How much do the electrons of U⁹⁺ repel?

The uranium ion U⁹⁺ has 83 electrons and a fixed nucleus, with H = Σᵢ(−½∇ᵢ² − 92/rᵢ) + W (continuum, nonrelativistic, atomic units), where W sums 1/rᵢⱼ over 3403 pairs. Bound ⟨W⟩ and ⟨Σ1/rᵢ⟩ in an exact ground state, of energy E.

Bounds are rounded outwards (lower ones down, upper ones up). The gap and percentages come from the printed numbers.

The Hartree–Fock determinant [Xe] 4f¹⁴ 5d¹⁰ 6s² 6p³ ⁴S° gives E ≤ −25645. So for any number t, a lower bound L on H + tW gives, in the ground state, t⟨W⟩ ≥ L − E ≥ L + 25645. Smearing the 83 electrons to Gaussians of width s lowers their repulsion, and their difference from a screening charge (charges q shaped like exp(−r²/a²)) has a positive Coulomb energy. Dropping that square gives Onsager's inequality W ≥ Σᵢu(rᵢ) − D, with u(r) = maxₛ[Σq erf(r/√(a² + s²))/r − 1/(√(2π)s)] and D = ΣΣqq′/√(π(a² + a′²)). That leaves independent electrons, whose lowest levels we add up. At t = 0, (q, a) = (3.5, 0.022), (14.5, 0.081), (35.2, 0.25), (29.1, 0.7) gives D ≤ 9539.97 (the unrounded sum of self-energies near 222, 1036, 1977, 483 and cross terms near 682, 554, 164, 2192, 676, 1555). At a few radii, with one term for each Gaussian and the smeared electron's self-energy last, adding the terms as rounded:

r | best s | u(r) | screened charge 92 − ru
0.01 | 0.012 | 150 + 199 + 159 + 47 − 33 = 522 | 86.8
0.03 | 0.017 | 102 + 189 + 158 + 47 − 23 = 473 | 77.8
0.1 | 0.035 | 35.0 + 129.2 + 149.5 + 46.5 − 11.4 = 348.8 | 57.1
0.3 | 0.083 | 11.7 + 48.3 + 104.7 + 43.9 − 4.8 = 203.8 | 30.9
1 | 0.30 | 3.50 + 14.50 + 35.19 + 27.26 − 1.33 = 79.12 | 12.9
3 | 1.2 | 1.17 + 4.83 + 11.73 + 9.68 − 0.33 = 27.08 | 10.8

Lower bounds on the filled levels of −½∇² − 92/r + u are 1s² −3726.71, 2s² −655.44, 2p⁶ −636.16, 3s² −170.66, 3p⁶ −160.81, 3d¹⁰ −141.91, 4s² −47.32, 4p⁶ −42.68, 4d¹⁰ −33.89, 4f¹⁴ −21.71, 5s² −14.22, 5p⁶ −12.37, 5d¹⁰ −9.09, 6s² −5.79, 5f³ −5.23, so E ≥ −16520.93 − 9539.97 ≥ −26061. That gap, 416 or 1.6% of the upper bound's size, gets divided by t, so t can't be small, while a large t distorts the atom.

The ground state's kinetic energy is |E| (virial theorem), so rescaling it gives the sharper 2|E| − t⟨W⟩ ≤ 2√(|E||L|). As |E| − √(|E||L|) grows with |E| here, 25645 may stand for |E|. The table shows both versions.

t | L | ⟨W⟩, plain | ⟨W⟩, rescaled
−1 | −37750 | ≤ 12105 | ≤ 10939
−0.95 | −37049 | ≤ 12005 | ≤ 10904
−0.7 | −33717 | ≤ 11532 | ≤ 10744
−0.5 | −31270 | ≤ 11250 | ≤ 10693
−0.3 | −29025 | ≤ 11267 | ≤ 10919
−0.2 | −27981 | ≤ 11680 | ≤ 11426
−0.1 | −26992 | ≤ 13470 | ≤ 13298
0.07 | −25450 | ≥ 2785 | ≥ 2791
0.15 | −24791 | ≥ 5693 | ≥ 5741
0.2 | −24404 | ≥ 6205 | ≥ 6281
0.3 | −23694 | ≥ 6503 | ≥ 6631
0.5 | −22536 | ≥ 6218 | ≥ 6418
0.7 | −21575 | ≥ 5814 | ≥ 6065

At t = −0.5, with u and D multiplied by 0.5, (q, a) = (2.6, 0.019), (10.6, 0.061), (32.4, 0.17), (37.3, 0.4) gives 0.5D ≤ 6214.70 (the unrounded sum of self-energies near 71.0, 367, 1232, 694 and cross terms near 243, 278, 137, 1073, 551, 1569) and, per electron, the lower bounds 1s² −3940.60, 2s² −822.61, 2p⁶ −811.69, 3s² −293.28, 3p⁶ −287.14, 3d¹⁰ −275.45, 4s² −135.72, 4p⁶ −132.32, 4d¹⁰ −125.86, 4f¹⁴ −116.84, 5s² −76.03, 5p⁶ −74.19, 5d¹⁰ −70.74, 5f⁵ −66.09, so H + tW ≥ −25055.23 − 6214.70 ≥ −31270. Hence ⟨W⟩ ≤ 2(25645 − √(25645 × 31270))/(−0.5) ≤ 10693.

At t = 0.3, with u and D multiplied by 1.3, (q, a) = (4.5, 0.026), (17.3, 0.099), (35.8, 0.34), (14.3, 1.2) gives 1.3D ≤ 9371.52 (the unrounded sum of self-energies near 404, 1568, 1955, 88.4 and cross terms near 1116, 693, 78.6, 2566, 301, 602) and, per electron, the lower bounds 1s² −3646.06, 2s² −598.13, 2p⁶ −574.33, 3s² −135.57, 3p⁶ −124.16, 3d¹⁰ −102.39, 4s² −26.28, 4p⁶ −21.52, 4d¹⁰ −12.78, 5s² −3.15, 5p⁶ −1.77, 4f¹⁴ −1.48, 15 at the edge of the continuum −0.01, so H + tW ≥ −14321.63 − 9371.52 ≥ −23694. Hence ⟨W⟩ ≥ 2(25645 − √(25645 × 23694))/0.3 ≥ 6631.

So 6631 ≤ ⟨W⟩ ≤ 10693, around the determinant's 9162. The width is 44% of that value and 9.8 times the energy gap, and rescaling removed 14% of the plain interval. The virial theorem also gives 92⟨Σ1/rᵢ⟩ = ⟨W⟩ + 2|E|, so ⟨Σ1/rᵢ⟩ is between (6631 + 51290)/92 ≥ 629 and (10693 + 52122)/92 ≤ 683. The determinant has 2 × 91.4 + 2 × 21.7 + 6 × 21.7 + 2 × 8.6 + 6 × 8.5 + 10 × 8.5 + 2 × 3.9 + 6 × 3.8 + 10 × 3.6 + 14 × 3.4 + 2 × 1.8 + 6 × 1.7 + 10 × 1.5 + 2 × 0.9 + 3 × 0.8 ≈ 657, subshell by subshell. The ratio of repulsion to nuclear attraction, ⟨W⟩/(⟨W⟩ + 2|E|), lies between 0.112 and 0.173.